Ground-state phase diagram of the Ising model on the square-octagon lattice

The infinite square-octagon lattice consists of the integer points (x, y) with exactly one coordinate divisible by 3, with metric R² = x² + y². Each site has a spin σ = ±1, and H = Σ J σᵢσⱼ − Σ h σᵢ, counting each pair once, with couplings labelled by symmetry class.

class | R² | example | pairs per site
1 | 1 | (1,0) to (2,0) | 1/2
2 | 2 | (1,0) to (0,1) | 1
5 | 8 | (2,0) to (0,2) | 1

Bound the ground-state energy per site, E₀, for all real J₁, J₂, J₅ and h.

With spatial averages M = ⟨σ⟩ and C = ⟨σᵢσⱼ⟩, the energy per site is E = −hM + (1/2)J₁C₁ + J₂C₂ + J₅C₅. An inequality that holds in every state of a small cluster can be averaged over all the cluster's symmetry images. That makes it a linear constraint on these moments in any configuration, periodic or not. Below, a, b, c, … are the values on a cluster's sites, in order, and brackets give the classes of their pairs. A star marks the image under reversal of all spins.

On the pair a (2,0), b (0,2) [in class 5], L₁ = ⟨(1−a)(1−b)⟩ = 1 − 2M + C₅ ≥ 0.
On (1,0), (0,1) [in class 2], L₂ = ⟨(1−a)(1−b)⟩ = 1 − 2M + C₂ ≥ 0.
On (1,0), (2,0) [in class 1], L₃ = ⟨(1−a)(1−b)⟩ = 1 − 2M + C₁ ≥ 0.
On the 4-site cluster a (2,0), b (1,0), c (0,1), d (0,2) [ab, cd in class 1; bc in 2; da in 5], one of a = b, b = c, c = d, d ≠ a must fail. Their failure rates obey 2(1 − C₁)/2 + (1 − C₂)/2 + (1 + C₅)/2 ≥ 1, or L₄ = 2 − 2C₁ − C₂ + C₅ ≥ 0.
On a (1,0), b (2,0), c (0,2), d (0,1) [ab, cd in 1; da in 2; bc in 5], one of a = b, b = c, c = d, d ≠ a must fail. Their failure rates obey 2(1 − C₁)/2 + (1 − C₅)/2 + (1 + C₂)/2 ≥ 1, or L₅ = 2 − 2C₁ + C₂ − C₅ ≥ 0.
On a (1,0), b (0,1), c (0,2), d (2,0) [bc, da in 1; ab in 2; cd in 5], one of a = b, b ≠ c, c ≠ d, d ≠ a must fail. Their failure rates obey (1 − C₂)/2 + 2(1 + C₁)/2 + (1 + C₅)/2 ≥ 1, or L₆ = 2 + 2C₁ − C₂ + C₅ ≥ 0.
On a (2,0), b (0,2), c (0,1), d (1,0) [bc, da in 1; cd in 2; ab in 5], one of a = b, b ≠ c, c ≠ d, d ≠ a must fail. Their failure rates obey (1 − C₅)/2 + 2(1 + C₁)/2 + (1 + C₂)/2 ≥ 1, or L₇ = 2 + 2C₁ + C₂ − C₅ ≥ 0.
On a (1,0), b (2,0), c (0,1), d (3,1), e (0,2), f (3,2), add these lines, whose means follow the arrows:
  −(a + b + e + f) → −4M
  2ab + ce + df → 4C₁
  −2(ac + bd) → −4C₂
  af + be → 2C₅
  ef − cd → 0, in a further class 6′, with R² = 9
Over 2⁶ states the least sum is −6, so L₈ = 3 − 2M + 2C₁ − 2C₂ + C₅ ≥ 0.
On the sites of L₈, add:
  −(a + b + c + d) → −4M
  2ab + ce + df → 4C₁
  ac + bd → 2C₂
  −2(af + be) → −4C₅
  cd − ef → 0, in class 6′
Over 2⁶ states the least sum is −6, so L₉ = 3 − 2M + 2C₁ + C₂ − 2C₅ ≥ 0.

These and their starred images, with the obvious 1 − C₂ ≥ 0 and 1 − C₅ ≥ 0, enclose a polytope with 15 vertices, listed here up to reversal. As E is linear, its least value at a vertex bounds E₀ from below.

vertex | k with Lₖ = 0 | M | C₁ | C₂ | C₅ | E
I | 1, 2, 3, 4, 5 | 1 | 1 | 1 | 1 | (J₁ + 2J₂ + 2J₅ − 2h)/2
II | 1, 1*, 2, 2*, 4, 5 | 0 | 1 | −1 | −1 | (J₁ − 2J₂ − 2J₅)/2
III | 1, 3, 6, 8 | 1/4 | −1/2 | 1/2 | −1/2 | (2J₂ − J₁ − 2J₅ − h)/4
IV | 2, 3, 7, 9 | 1/4 | −1/2 | −1/2 | 1/2 | (2J₅ − J₁ − 2J₂ − h)/4
V | 1, 1*, 4, 6, 8, 8* | 0 | 0 | 1 | −1 | J₂ − J₅
VI | 2, 2*, 5, 7, 9, 9* | 0 | 0 | −1 | 1 | J₅ − J₂
VII | 3, 3*, 6, 7, 8, 8*, 9, 9* | 0 | −1 | 1 | 1 | (2J₂ + 2J₅ − J₁)/2
VIII | 1, 1*, 2, 2*, 3, 3*, 6, 7 | 0 | −1 | −1 | −1 | (−J₁ − 2J₂ − 2J₅)/2
IX | 1, 3, 8 | 1/2 | 0 | 1 | 0 | (2J₂ − h)/2
X | 2, 3, 9 | 1/2 | 0 | 0 | 1 | (2J₅ − h)/2

Periodic structures realize these:
I: σ = +1 everywhere.
II: σ = −1 only where x ≡ 1, 2 mod 3 (4-site cell).
III: σ = −1 only where 2x + 3y ≡ 0, 5 mod 6 (8-site cell).
IV: σ = −1 only where 2x + 3y ≡ 0, 2 mod 6 (8-site cell).
V: σ = −1 only where y ≡ 0, 1, 5 mod 6 (8-site cell).
VI: σ = −1 only where y ≡ 0 mod 2 (8-site cell).
VII: σ = −1 only where x + y ≡ 0 mod 2 (8-site cell).
VIII: σ = −1 only where 3x + y ≡ 0, 1, 5 mod 6 (8-site cell).
IX: σ = −1 only at (0,−1), (−1,0), (1,0), (0,1), with periods (6,0), (0,6) (16-site cell).
X: σ = −1 only at (0,−1), (0,1), (2,3), (4,3), with periods (6,0), (0,6) (16-site cell).

As all 15 are realized, the bound is always exact. A realized vertex is a ground state wherever no adjacent vertex (in brackets) is lower, for example:
VIII: J₁ + 2J₂ + 2J₅ ≥ h (I), J₁ + 2J₂ + 2J₅ + h ≥ 0 (I*), J₁ ≥ 0 (II), J₁ + 6J₂ + 2J₅ ≥ h (III), J₁ + 6J₂ + 2J₅ + h ≥ 0 (III*), J₁ + 2J₂ + 6J₅ ≥ h (IV), J₁ + 2J₂ + 6J₅ + h ≥ 0 (IV*), J₁ + 4J₂ ≥ 0 (V), J₁ + 4J₅ ≥ 0 (VI), J₂ + J₅ ≥ 0 (VII).
IX: J₁ + 2J₅ ≥ h (I), h ≥ J₁ + 2J₂ + 2J₅ (III), h ≥ 2J₅ (V), 2J₅ + h ≥ J₁ (VII).
X: J₁ + 2J₂ ≥ h (I), h ≥ J₁ + 2J₂ + 2J₅ (IV), h ≥ 2J₂ (VI), 2J₂ + h ≥ J₁ (VII).

The last table starts from the box in which each moment has its own range, and admits the Lₖ by cluster size. It counts the region's vertices and those that a structure realizes. The searches whose results were kept took 0.09 s, with candidate clusters and inequalities already listed.

inequalities | vertices | realized | relative volume
none | 16 | 2 | 5.19
up to 2 sites | 9 | 5 | 1.30
up to 4 sites | 11 | 7 | 1.01
up to 6 sites | 15 | 15 | 1.00